The low levels of Li₂H₄⁹⁺ as a flat double fork

Nucleus 1 (charge 3) is at (0,0,0.6); nucleus 2 (charge 3) is at (0,0,−0.6); nuclei 3,4 (charge 1) are at height z = 1.8, 0.6 from the z axis, at azimuths 0° and 180°; nuclei 5,6 (charge 1) are at height z = −1.8, 0.6 from the z axis, at azimuths 0° and 180°. They are held fixed. An electron in ℝ³, at distances r₁, …, r₆ from them, has H = −½Δ − 3/r₁ − 3/r₂ − 1/r₃ − 1/r₄ − 1/r₅ − 1/r₆ in atomic units. Which levels lie below −3.92, and in what order?

Bounds are rounded outwards (lower ones down, upper ones up). Gaps come from the printed bounds.

The point group D₂h makes the sites within {1,2} and {3–6} equivalent. Its 8 symmetry sectors are named here by a function that belongs to each, about the centroid, (s) being the invariant one. The second level of (s) is called 2(s). One s orbital on each of the 6 sites spans 2×(s), (x), 2×(z) and (xz), and the 18 p orbitals span 3×(s), 3×(x), 2×(y), 3×(z), (xy), 3×(xz), 2×(yz) and (xyz).

The table gives the distances Rᵢⱼ and, from their unrounded values, the potential of the other charges Zⱼ and ⟨H⟩ (rounded up) in each nucleus's own 1s orbital.
site | to 1 | to 2 | to 3 | to 4 | to 5 | to 6 | Σ Zⱼ/Rᵢⱼ | 1s energy
1 | 0 | 1.2 | 1.34 | 1.34 | 2.47 | 2.47 | 4.80 | −9.28
3 | 1.34 | 2.47 | 0 | 1.2 | 3.6 | 3.79 | 4.82 | −4.76

By Birman–Schwinger, the levels below −(2.8)²/2 are as many as the eigenvalues above 2.8 of Σ ZᵢPᵢₙ/n, where Zᵢ is site i's charge and Pᵢₙ projects on its shell n of Sturmians (hydrogen orbitals with exponent 2.8) in the inner product of −½Δ + 3.92. Past shell N, replacing 1/n by 0 can only lower that count, and by 1/(N+1) only raise it. The larger count is finite once 10/(N+1) < 2.8, from N = 3 on. Interval arithmetic gives these numbers of levels in each sector, and of states in all:
N | (s) | (x) | (y) | (z) | (xz) | (yz) | others | states | time
2 | ≥1 | ≥0 | ≥0 | ≥1 | ≥0 | ≥0 | ≥0 | ≥2 | 8 ms
3 | 1–7 | 0–3 | 0–3 | 1–5 | 0–3 | 0–2 | 0–1 | 2–24 | 20 ms
4 | 2–4 | 1–2 | 1 | 1–3 | 0–1 | 0–1 | 0 | 5–12 | 30 ms
6 | 3 | 1 | 1 | 2 | 1 | 0–1 | 0 | 8–9 | 50 ms
8 | 3 | 1 | 1 | 2 | 1 | 1 | 0 | 9 | 0.1 s
So exactly 9 states, not counting spin, lie below −3.92.

Moving the exponent from 2.8 until a count changes encloses each level E.
level | N=4 (80 ms) | N=8 (0.3 s) | N=15 (5.3 s) | functions | last gap/(−E)
1(s) | [−10.8, −8.3] | [−9.90, −9.53] | [−9.781, −9.715] | 1052 | 0.7%
2(s) | [−5.92, −4.16] | [−5.44, −5.31] | [−5.4175, −5.4095] | 1052 | 0.1%
3(s) | [−5.46, −3.43] | [−4.59, −4.26] | [−4.466, −4.409] | 1052 | 1%
1(x) | [−5.63, −4.44] | [−5.361, −5.300] | [−5.3498, −5.3459] | 988 | 0.07%
1(y) | [−5.53, −4.38] | [−5.279, −5.221] | [−5.2675, −5.2639] | 868 | 0.07%
1(z) | [−10.1, −6.9] | [−8.86, −8.31] | [−8.690, −8.592] | 1052 | 1%
2(z) | [−5.79, −3.48] | [−5.10, −4.78] | [−5.022, −4.982] | 1052 | 0.8%
1(xz) | [−4.93, −3.25] | [−4.46, −4.33] | [−4.4340, −4.4267] | 988 | 0.2%
1(yz) | [−4.59, −3.03] | [−4.182, −4.084] | [−4.1646, −4.1598] | 868 | 0.1%
Of 32 pairs of levels in different sectors, these columns order 11, 30 and 31. N = 15 proves 1(s) < 1(z) < 2(s) < 1(x) < 1(y) < 2(z) < (3(s), 1(xz), overlapping) < 1(yz).

The counts are also what Lehmann's method needs. If (H−λ)(H+3.92) is negative on the span of m independent trial functions of a sector, the top m of its counted levels lie above λ. With Ritz's upper bounds, even-tempered s, p, d and f Gaussians of that symmetry give
1(s) in [−9.75558, −9.75541], 2(s) in [−5.41485, −5.41471] and 3(s) in [−4.4444, −4.4429] (182 functions, 9.0 s);
1(xz) in [−4.43200, −4.43179] (139 functions, 7.5 s).
Taking the better of each pair of bounds, 1(s) < 1(z) < 2(s) < 1(x) < 1(y) < 2(z) < 3(s) < 1(xz) < 1(yz).

The first excitation, to 1(z), costs between 1.06 and 1.17.

With all lengths times 0.5, N = 15 gives 1(s) in [−14.819, −14.796], 1(z) in [−10.885, −10.859], 2(s) in [−7.332, −7.320], 1(x) in [−7.6167, −7.6149], 1(y) in [−7.4245, −7.4231], 2(z) in [−5.595, −5.559], 3(s) in [−5.578, −5.567], 1(xz) in [−5.5042, −5.5001] and 1(yz) in [−5.1292, −5.1277]. So on the way 2(s) crosses 1(x) and 2(s) crosses 1(y).